Partition function of an Ising antiferromagnet on a small-world ring

Spins σ = ±1 on sites a to k have H = −ΣJσσ′ over 17 bonds.
J = −1: ab, ad, ai, ak, bc, cd, de, df, ef, ej, fg, gh, gk, hi, hk, ij, jk
Bound ln Z at kT = 2.

Bounds are rounded outwards (lower ones down, upper ones up), and the gaps between them come from the printed numbers.

As a trial state, keep only the tree ab, ak, bc, cd, ef, ej, fg, hi, hk, ij. Correlations multiply along it, with t = tanh(1/2) = 0.4621, so the other bonds' J⟨σσ⟩ are: ad via bc, t³; ai via kh, t³; de via cbakhij, −t⁸; df via cbakhije, t⁹; gh via feji, t⁵; gk via fejih, −t⁶; jk via ih, t³. Gibbs–Bogoliubov adds (3t³ + t⁵ − t⁶ − t⁸ + t⁹)/T to 11 ln 2 + 10 ln cosh(1/2), so ln Z ≥ 8.978. Retuning the tree's correlations gives 9.089, with hi moving most, to −0.76.

If a random tree contains each bond with probability ρ, then H is the mean of tree models with couplings J/ρ, and convexity bounds ln Z from above. With the two trees
ab, ak, bc, de, df, fg, gh, gk, hi, jk
ab, ad, ai, cd, ef, ej, fg, gk, hk, ij
equally likely, ln Z ≤ 11 ln 2 + 3 ln cosh(1/2) + 7 ln cosh(1) ≤ 11.022. Over all 3,725 spanning trees, ρ is the effective resistance: it runs from about 0.49 on hk to about 0.73 on ab. The unrounded values give 10.899.

Any n sites can hold Σρ ≤ n − 1, and within that limit the best ρ evens out |J|/ρ. Taking the densest part each time, and then contracting it, gives the bonds among a, d, e, f, g, h, i, j, k, with Σ|J| = 14 for eight tree bonds; then ab, bc, cd, with Σ|J| = 3 for two tree bonds. So ln Z ≤ 11 ln 2 + 8 ln cosh(7/8) + 2 ln cosh(3/4) ≤ 10.878, whatever the signs.

Splitting Z by the relative signs of some spins merges them into one, which feels the sum of their fields. Each line bounds one branch's ln Z with its own best ρ, after any constant ΣJσσ′/T among the merged spins.
g = h: field −f − i − 2k; −1/2 + 10 ln 2 + ln cosh(1) + 6 ln cosh(11/12) + 2 ln cosh(3/4) ≤ 9.6128
g = −h: field −f + i; 1/2 + 10 ln 2 + 7 ln cosh(11/14) + 2 ln cosh(3/4) ≤ 9.9173
g = h = a: field −b − d − f − 2i − 3k; −1/2 + 9 ln 2 + ln cosh(3/2) + 5 ln cosh(1) + 2 ln cosh(3/4) ≤ 9.2793
g = h = −a: field b + d − f − k; −1/2 + 9 ln 2 + 3 ln cosh(5/6) + 4 ln cosh(3/4) + ln cosh(1/2) ≤ 7.8311
g = −h = a: field −b − d − f − k; 1/2 + 9 ln 2 + 3 ln cosh(5/6) + 4 ln cosh(3/4) + ln cosh(1/2) ≤ 8.8311
g = −h = −a: field b + d − f + 2i + k; 1/2 + 9 ln 2 + ln cosh(1) + 5 ln cosh(9/10) + 2 ln cosh(3/4) ≤ 9.4878
g = h = a = f: field −b − 2d − e − 2i − 3k; −1 + 8 ln 2 + ln cosh(3/2) + 4 ln cosh(9/8) + 2 ln cosh(3/4) ≤ 8.0454
g = h = a = −f: field −b + e − 2i − 3k; 8 ln 2 + ln cosh(3/2) + 3 ln cosh(1) + 3 ln cosh(2/3) ≤ 8.3245
g = h = −a = f: field b − e − k; −1 + 8 ln 2 + 6 ln cosh(2/3) + ln cosh(1/2) ≤ 5.9102
g = h = −a = −f: field b + 2d + e − k; 8 ln 2 + 2 ln cosh(1) + 4 ln cosh(3/4) + ln cosh(1/2) ≤ 7.5660
g = −h = a = f: field −b − 2d − e − k; 8 ln 2 + 2 ln cosh(1) + 4 ln cosh(3/4) + ln cosh(1/2) ≤ 7.5660
g = −h = a = −f: field −b + e − k; 1 + 8 ln 2 + 6 ln cosh(2/3) + ln cosh(1/2) ≤ 7.9102
g = −h = −a = f: field b − e + 2i + k; 8 ln 2 + ln cosh(1) + 3 ln cosh(5/6) + 3 ln cosh(2/3) ≤ 7.5410
g = −h = −a = −f: field b + 2d + e + 2i + k; 1 + 8 ln 2 + 5 ln cosh(1) + 2 ln cosh(3/4) ≤ 9.2307
The table sums Z over these branches and those of further splits, giving each its own retuned tree for the lower bound. The spins are picked greedily for the upper bound, in an untimed search. Gaps are relative to ln Z − 11 ln 2, which by enumeration is 1.933.
spins merged | ln Z ≥ | ln Z ≤ | gap | time
gh | 9.162 | 10.470 | 68% | 0.1 s
gha | 9.288 | 10.413 | 58% | 0.2 s
ghaf | 9.391 | 10.177 | 41% | 0.3 s
ghafd | 9.442 | 9.846 | 21% | 0.5 s
ghafdj | 9.497 | 9.675 | 9.2% | 0.7 s
ghafdjb | 9.558 | 9.559 | 0.052% | 0.1 s

Of two rings of 3 bonds, all are frustrated; of four rings of 4 bonds, none is frustrated. Enumeration gives the levels −13 (×2), −11 (×6), −9 (×42), −7 (×90), … and ln Z = 9.558. Bethe's choice ρ = 1 gives 9.667, which the bounds already show to be too high. At other temperatures, without branching, ln Z is bounded as follows.
T | tree ≥ | exact | reweighted ≤
8 | 7.70 | 7.75 | 7.85
4 | 7.94 | 8.13 | 8.51
1 | 14.14 | 14.36 | 18.03
1/2 | 26.74 | 26.75 | 34.71